Forces and potentials from energy bounds for ¹A₁, ³A₁ and ³E₁ in LiH₆⁷⁺ (pentagonal bipyramid, R = 1.5 bohr)

Two electrons move in the continuum around fixed nuclei: Li and H(1) are the poles of a pentagonal bipyramid with every edge R, and H(2), H(3), H(4), H(5) and H(6) go round its equator, where R = 1.5. In atomic units Ĥ = h₁ + h₂ + 1/r₁₂, with h = −∇²/2 − 3/r_Li − 1/r_H(1) − 1/r_H(2) − 1/r_H(3) − 1/r_H(4) − 1/r_H(5) − 1/r_H(6). Energies omit the nuclear repulsion, 10·1/1.5 + 5·3/1.5 + 3/1.577 + 5·1/2.427 ≈ 20.629. The point group is C5v, with Li at (0, 0, 0.61), H(1) at (0, 0, −0.96) and H(2) at (1.28, 0, −0.18) and the others placed by symmetry. In each of the sectors ¹A₁ (totally symmetric), ³A₁ and ³E₁ (transforming like x), the levels are E₀ ≤ E₁ ≤ …, with each multiplet counted once. What does an enclosure of E₀ prove about the exact state?

Bounds are rounded outwards (lower ones and ρ down, upper ones up), and the factor 2λ + 2c − s is rounded up. Relative widths come from the printed numbers.

Certified lower bounds on the levels of h include −8.536 (1a₁), −5.799 (2a₁), −5.233 (1e₁), −4.255 (3a₁), −3.766 (4a₁), −3.572 (2e₁) and −2.888 (3e₁). Their sums bound the levels of Ĥ, as the repulsion is positive. Bazley's projection, 1/r₁₂ ≥ (Q r₁₂ Q)⁻¹ with Q spanned by the pairs of 20 orbitals, restores part of it:

sector | some low configurations without repulsion | Bazley's E₀ ≥ | Bazley's E₁ ≥
¹A₁ | (1a₁)² −17.072, 1a₁ 2a₁ −14.335, 1a₁ 3a₁ −12.791 | −15.553 | −13.399
³A₁ | 1a₁ 2a₁ −14.335, 1a₁ 3a₁ −12.791, 1a₁ 4a₁ −12.302 | −13.601 | −12.137
³E₁ | 1a₁ 1e₁ −13.769, 1a₁ 2e₁ −12.108, 1a₁ 3e₁ −11.424 | −13.038 | −11.465

A normalized ψ of K correlated Gaussians has λ = ⟨Ĥ⟩ and r = (Ĥ − λ)ψ. Even with half its kinetic energy, h is certified to stay above −15.1. So with T the electrons' kinetic energy and any s > 0, Ĥ + c ≥ (T + s)/2 for c = 30.2 + s/2. Given ρ ≤ E₁ and μ ≥ ⟨r|(Ĥ + c)⁻¹|r⟩, the weighted Temple inequality bounds λ − E₀ by ε = μ(ρ + c)/(ρ − λ). Where Bazley's bound on E₀ is closer, ε is the distance to that. The part χ of ψ orthogonal to the exact state lies above ρ and has ⟨χ|Ĥ − E₀|χ⟩ ≤ ε, so ‖χ‖² ≤ b = ε/(ρ − λ) and ⟨χ|T|χ⟩ ≤ τ = 2ε + (2λ + 2c − s)b. By hydrogen's inequality ⟨χ|1/r|χ⟩ ≤ ‖χ‖‖∇χ‖, its 1/r₁₂ is at most √(bτ), and its Σ1/r over both electrons twice that. For an operator A ≥ 0, √⟨A⟩ obeys the triangle inequality, so the exact mean lies between the two values (√⟨ψ|A|ψ⟩ ± √⟨χ|A|χ⟩)², once the larger is divided by 1 − b. Each step is rounded outwards, with μ covering the rounding of λ, and each ± has one more unit in its last digit for the rounding of the root before it. Each Σ1/r is averaged over equivalent centres.

¹A₁ has ρ = −13.399, s = 5 and c = 32.7. Some smaller bases give:

K | λ | μ | ε | b | τ | √(T in ψ) ± √τ | exact T
8 | −15.403 | 0.0321 | 0.150 | 0.0749 | 2.52 | 2.63 ± 1.60 | [1, 20]
16 | −15.4157 | 0.00659 | 0.0631 | 0.0313 | 1.06 | 2.63 ± 1.04 | [2, 14]
32 | −15.41804 | 0.000833 | 0.00797 | 0.00395 | 0.133 | 2.628 ± 0.366 | [5.1, 9.0]

At K = 64 (39 s), λ = −15.418361 and μ = 7.52×10⁻⁵. Rounding up, ε = 0.000719, b = 0.000719/2.019361 = 0.000357, τ = 2·0.000719 + 29.57·0.000357 = 0.0120 and √(bτ) = 0.00207.

A | mean in ψ | its root ± √(bound in χ) | exact mean | relative width
T | 6.9054 | 2.628 ± 0.111 | [6.3, 7.6] | 19%
1/r₁₂ | 1.48688 | 1.2194 ± 0.0456 | [1.37, 1.61] | 16%
Σ1/r_Li | 5.14237 | 2.2677 ± 0.0645 | [4.85, 5.45] | 12%
Σ1/r_H(1) | 1.40514 | 1.1854 ± 0.0645 | [1.25, 1.57] | 23%
Σ1/r_H(2) | 1.39568 | 1.1814 ± 0.0645 | [1.24, 1.56] | 23%

³A₁ has ρ = −12.137, s = 10 and c = 35.2. Some smaller bases give:

K | λ | μ | ε | b | τ | √(T in ψ) ± √τ | exact T
16 | −13.580 | 0.0112 | 0.021 | 0.0146 | 0.528 | 2.537 ± 0.728 | [3.2, 10.9]
32 | −13.5855 | 0.00176 | 0.0155 | 0.0108 | 0.390 | 2.537 ± 0.626 | [3.6, 10.2]
64 | −13.58619 | 0.000201 | 0.00320 | 0.00221 | 0.0799 | 2.537 ± 0.284 | [5.0, 8.0]

At K = 128 (130 s), λ = −13.586262 and μ = 2.39×10⁻⁵. Rounding up, ε = 0.000381, b = 0.000381/1.449262 = 0.000263, τ = 2·0.000381 + 33.23·0.000263 = 0.00951 and √(bτ) = 0.00159.

A | mean in ψ | its root ± √(bound in χ) | exact mean | relative width
T | 6.43833 | 2.5374 ± 0.0977 | [5.95, 6.95] | 16%
1/r₁₂ | 0.72469 | 0.8513 ± 0.0400 | [0.65, 0.80] | 21%
Σ1/r_Li | 3.90230 | 1.9754 ± 0.0565 | [3.68, 4.13] | 12%
Σ1/r_H(1) | 1.87498 | 1.3693 ± 0.0565 | [1.72, 2.04] | 17%
Σ1/r_H(2) | 1.43348 | 1.1973 ± 0.0565 | [1.30, 1.58] | 20%

³E₁ has ρ = −11.465, s = 10 and c = 35.2. Some smaller bases give:

K | λ | μ | ε | b | τ | √(T in ψ) ± √τ | exact T
16 | −13.0122 | 0.00565 | 0.0258 | 0.0167 | 0.626 | 2.442 ± 0.793 | [2.7, 10.7]
32 | −13.0147 | 0.000958 | 0.0147 | 0.00949 | 0.356 | 2.442 ± 0.598 | [3.4, 9.4]
64 | −13.01511 | 0.000182 | 0.00279 | 0.00180 | 0.0675 | 2.442 ± 0.261 | [4.7, 7.4]

At K = 128 (130 s), λ = −13.015185 and μ = 2.90×10⁻⁵. Rounding up, ε = 0.000445, b = 0.000445/1.550185 = 0.000288, τ = 2·0.000445 + 34.37·0.000288 = 0.0108 and √(bτ) = 0.00177.

A | mean in ψ | its root ± √(bound in χ) | exact mean | relative width
T | 5.9658 | 2.442 ± 0.105 | [5.4, 6.5] | 18%
1/r₁₂ | 0.72537 | 0.8517 ± 0.0422 | [0.65, 0.80] | 21%
Σ1/r_Li | 3.66811 | 1.9152 ± 0.0596 | [3.44, 3.91] | 13%
Σ1/r_H(1) | 1.37303 | 1.1718 ± 0.0596 | [1.23, 1.52] | 21%
Σ1/r_H(2) | 1.46581 | 1.2107 ± 0.0596 | [1.32, 1.62] | 20%

The total energy E is E₀ ∈ [λ − ε, λ] plus the centres' own [20.6288, 20.6289]. The virial theorem gives the force on a uniform stretch, −R dE/dR = E + ⟨T⟩:

state | E | E + ⟨T⟩ | dE/dR | the frame tends to
¹A₁ | [5.2097, 5.2106] | [11.5097, 12.8106] | [−8.55, −7.67] | expand
³A₁ | [7.0421, 7.0427] | [12.9921, 13.9927] | [−9.33, −8.66] | expand
³E₁ | [7.6131, 7.6138] | [13.0131, 14.1138] | [−9.41, −8.67] | expand

The exact means are ordered (with overlapping ones in braces) as follows.
T: {³E₁, ³A₁, ¹A₁}
1/r₁₂: {³A₁, ³E₁} < ¹A₁
Σ1/r_Li: {³E₁, ³A₁} < ¹A₁
Σ1/r_H(1): {³E₁, ¹A₁} < ³A₁
Σ1/r_H(2): {¹A₁, ³A₁, ³E₁}